Is there a gap in a qubit chain with the moves 001 ↔ 111 and 011 ↔ 100?

Each site of an infinite chain has the states |0⟩, |1⟩, and H = Σhᵢ, where hᵢ acts on 3 consecutive sites as P₁ + P₂, with orthogonal projectors on
P₁: |001⟩ − 2|111⟩
P₂: |011⟩ − 3|100⟩
Bound Δ, the infimum of the positive spectrum over all finite defects and domain walls between zero-energy states.

All bounds are rounded outwards (lower ones down, upper ones up).

Up to period 3, the repeating patterns on which no term acts are 0 and 01.

Upper bounds. H maps a finite defect in such patterns only to other shapes and positions of it, and any positive level among these is at least Δ (z is the Bloch phase per step, tried at ±1). A search of hundreds of defects for low levels gave these examples:
- …0101 1 000… only hops, in steps of 2. On it 10H = 10 − 3z − 3z⁻¹. At z = 1 this is 2/5.
- …000 1010… reaches more than 1000 shapes. Keeping 3, 10, 40, 200, 1000 of them, always adding the narrowest neighbour (widths up to 2, 4, 6, 8, 10), and minimizing ⟨H²⟩/⟨H⟩, which ignores zero modes, gives Δ ≤ 0.541, 0.0837, 0.0321, 0.0247, 0.0236, the last at z = 1.

On 4 sites, h₁+h₂ splits the strings on which it acts into connected classes:
0001 0011 0100 0111 1001 1111: [[2,0,0,−4,0,0], [0,3,−3,0,0,−4], [0,−3,9,0,0,0], [−4,0,0,9,−3,0], [0,0,0,−3,11,−4], [0,−4,0,0,−4,16]]/10, characteristic polynomial x(x − 1)(2500x⁴ − 10000x³ + 12700x² − 5400x + 341), eigenvalues 0, 0.0759, 0.743, 1, 1.26, …
0010 1110 (and 2 more with this spectrum): [[1,−2], [−2,4]]/5, eigenvalues 0, 1

On 5 sites, h₁+h₂+h₃ has these classes:
the 15 strings connected to 00001: eigenvalues 0.000202, 0.0192, 0.0344, 0.0951, …
00010 00110 01000 01110 10010 11110: [[2,0,0,−4,0,0], [0,3,−3,0,0,−4], [0,−3,9,0,0,0], [−4,0,0,9,−3,0], [0,0,0,−3,11,−4], [0,−4,0,0,−4,16]]/10, characteristic polynomial x(x − 1)(2500x⁴ − 10000x³ + 12700x² − 5400x + 341), eigenvalues 0, 0.0759, 0.743, 1, 1.26, …
00101 11101 (and 1 more with this spectrum): [[1,−2], [−2,4]]/5, eigenvalues 0, 1
01011 01100 10000: [[1,−3,0], [−3,10,−3], [0,−3,9]]/10, eigenvalues 0, 7/10, 13/10

Lower bounds. Let εₘ be the least nonzero level of m consecutive terms with open ends. Terms more than 2 apart commute, so their products are ≥ 0, and ‖h‖ ≤ 1. Squaring the block and adding its translates, as Knabe did, then gives Δ ≥ (mεₘ − 2²)/(m − 2), which no length below makes positive. A semidefinite program also looks for a γ for which H² − γH splits into positive m-term pieces and positive distant products, so Δ ≥ γ.
m | largest matrix | εₘ ≥ | in the class of | unknowns in the program | γ | seconds
3 | 15 | 0.000201 | 00001 | 18 | fails (≈ −1.1) | 0.02
4 | 37 | 0.000005 | 000001 | 140 | fails (≈ −0.41) | 0.04
5 | 78 | 0.000005 | 0000010 | 830 | fails (≈ −0.067) | 0.3
6 | 164 | 0.000005 | 00000001 | 3794 | fails (≈ −0.026) | 8
7 | 333 | 0.000005 | 000000010 | – | not run | 0.06

So Δ ≤ 0.0236, and none of these lower bounds is positive.